A sum of squares for an Ising model with transverse fields on some sites on two triangles that share a side

Each site has a spin ½ with Pauli matrices X, Y, Z, and a string is a product of these. Enclose the lowest eigenvalue E₀ of
  (a) H = 4Z₁Z₂ + 4Z₁Z₃ + Z₂Z₃ + 4Z₂Z₄ + 4Z₃Z₄ − 2X₂
  (b) H = −Z₁Z₂ − Z₁Z₃ − 3Z₂Z₃ − Z₂Z₄ − Z₃Z₄ − 4X₁ − X₂ − 2X₄
  (c) H = −Z₁Z₂ − Z₁Z₃ − 3Z₂Z₃ − Z₂Z₄ − Z₃Z₄ − 2X₃

Bounds are rounded outwards (lower ones down, upper ones up). Unless stated otherwise, percentages come from the rounded numbers as printed.

(a) Giving each term its own lowest eigenvalue, E₀ ≥ −19. The aim is to write the energy as a constant plus squares A†A, whose means cannot be negative. H is unchanged by the site permutation (1 4). Average the ground state over the group that this generates, and write ≃ between operators that then have equal means. Then H ≃ 8Z₁Z₂ + 8Z₁Z₃ + Z₂Z₃ − 2X₂. In A†A, two strings with real coefficients leave a cross term only if they commute, and a relative factor i reverses that. Take
  A₁ = 1 + 4Z₁Z₃ + 3Z₂Z₃ − iY₂Z₃
    A₁†A₁ = 27 + 8Z₁Z₃ + 6Z₂Z₃ + 24Z₁Z₂ − 6X₂
Let W = A₁†A₁, and compare it with the energy term by term:
operator | coefficient in W | in 3H
Z₁Z₂ | 24 | 24
Z₁Z₃ | 8 | 24
Z₂Z₃ | 6 | 3
X₂ | −6 | −6
1 | 27 | 0
So 3H ≃ W − 27 + 16Z₁Z₃ − 3Z₂Z₃. As ⟨W⟩ ≥ 0 and no string's mean exceeds 1 in size, E₀ ≥ (−27 − 16 − 3)/3 = −46/3 ≥ −15.3334.

For an upper bound, take these blocks side by side (unnormalized, with Z = 1 on ↑):
  |↑↓⟩ on sites 1 and 3, with ⟨Z₁⟩ = 1, ⟨Z₃⟩ = ⟨Z₁Z₃⟩ = −1
  |↑↑⟩ + 7|↓↑⟩ on sites 2 and 4, with ⟨X₂⟩ = 7/25, ⟨Z₂⟩ = ⟨Z₂Z₄⟩ = −24/25, ⟨Z₄⟩ = 1
A term's mean is the product of its parts' means in the blocks. This gives ⟨H⟩ = 4·(−24/25) + 4·(−1) + (−24/25)·(−1) + 4·(−24/25) + 4·(−1) − 2·(7/25) = −15.28.

Hence −15.3334 ≤ E₀ ≤ −15.28, a gap of 0.35% of the trial energy's depth below the spectrum's mean (at 0). Numerically (uncertified) E₀ ≈ −15.2801, so the lower bound has over 99% of the slack.

(b) Term by term, E₀ ≥ −14. Take
  A₁ = 1 − 3X₂ − 3iY₂Z₃
    A₁†A₁ = 19 − 6X₂ − 18Z₂Z₃
  A₂ = 2 − 3X₄ − iZ₂Y₄ − iZ₃Y₄
    A₂†A₂ = 15 − 12X₄ − 6Z₂Z₄ − 6Z₃Z₄ + 2Z₂Z₃
  A₃ = 9Z₁ − 2Z₂ − 2Z₃ − 8iY₁
    A₃†A₃ = 153 − 36Z₁Z₂ − 36Z₁Z₃ − 144X₁ + 8Z₂Z₃
Let W = 6A₁†A₁ + 6A₂†A₂ + A₃†A₃:
operator | in W | in 36H
Z₁Z₂ | −36 | −36
Z₁Z₃ | −36 | −36
Z₂Z₃ | 6·(−18) + 6·2 + 8 = −88 | −108
Z₂Z₄ | 6·(−6) = −36 | −36
Z₃Z₄ | 6·(−6) = −36 | −36
X₁ | −144 | −144
X₂ | 6·(−6) = −36 | −36
X₄ | 6·(−12) = −72 | −72
1 | 6·19 + 6·15 + 153 = 357 | 0
So 36H = W − 357 − 20Z₂Z₃. Thus E₀ ≥ (−357 − 20)/36 = −377/36 ≥ −10.4723.

For an upper bound, take these blocks side by side:
  2|↑⟩ + 3|↓⟩ on site 1, with ⟨X₁⟩ = 12/13, ⟨Z₁⟩ = −5/13
  |↑↓⟩ + 7|↓↓⟩ on sites 2 and 3, with ⟨X₂⟩ = 7/25, ⟨Z₂⟩ = −24/25, ⟨Z₃⟩ = −1, ⟨Z₂Z₃⟩ = 24/25
  2|↑⟩ + 5|↓⟩ on site 4, with ⟨X₄⟩ = 20/29, ⟨Z₄⟩ = −21/29
This gives ⟨H⟩ = −(−5/13)·(−24/25) − (−5/13)·(−1) − 3·(24/25) − (−24/25)·(−21/29) − (−1)·(−21/29) − 4·(12/13) − 7/25 − 2·(20/29) ≤ −10.4047.

Hence −10.4723 ≤ E₀ ≤ −10.4047, a gap of 0.65% of the trial energy's depth below the spectrum's mean (at 0). Numerically E₀ ≈ −10.4250, so the lower bound has 70% of the slack. Of the unrounded lower bound's slack in the ground state, in shares rounded to add up, the squares in turn hold 34%, 25%, 4%, and the leftover terms 37%.

(c) Term by term, E₀ ≥ −9. H is unchanged by the site permutation (1 4). Average the ground state over the group that this generates, and write ≃ between operators that then have equal means. Then H ≃ −2Z₁Z₂ − 2Z₁Z₃ − 3Z₂Z₃ − 2X₃. Take
  A₁ = 3 − 3Z₂Z₃ + iZ₂Y₃
    A₁†A₁ = 19 − 18Z₂Z₃ − 6X₃
  A₂ = 2 − 2Z₃Z₄ + iY₃Z₄
    A₂†A₂ = 9 − 8Z₃Z₄ − 4X₃ ≃ 9 − 8Z₁Z₃ − 4X₃
Let W = 2A₁†A₁ + 3A₂†A₂:
operator | in W | in 12H
Z₁Z₂ | 0 | −24
Z₁Z₃ | 3·(−8) = −24 | −24
Z₂Z₃ | 2·(−18) = −36 | −36
X₃ | 2·(−6) + 3·(−4) = −24 | −24
1 | 2·19 + 3·9 = 65 | 0
So 12H ≃ W − 65 − 24Z₁Z₂. Thus E₀ ≥ (−65 − 24)/12 = −89/12 ≥ −7.4167.

For an upper bound, take these blocks side by side:
  5|↑↑↑⟩ + |↑↑↓⟩ on sites 1, 2 and 3, with ⟨Z₂⟩ = ⟨Z₁Z₂⟩ = 1, ⟨X₃⟩ = 5/13, ⟨Z₃⟩ = ⟨Z₁Z₃⟩ = ⟨Z₂Z₃⟩ = 12/13
  |↑⟩ on site 4, with ⟨Z₄⟩ = 1
This gives ⟨H⟩ = −1 − 12/13 − 3·(12/13) − 1 − 12/13 − 2·(5/13) = −96/13 ≤ −7.3846.

Hence −7.4167 ≤ E₀ ≤ −7.3846, a gap of 0.43% of the trial energy's depth below the spectrum's mean (at 0). Numerically E₀ ≈ −7.3852, so the lower bound has 98% of the slack. The squares hold 31%, 69%, and the leftover terms 0%.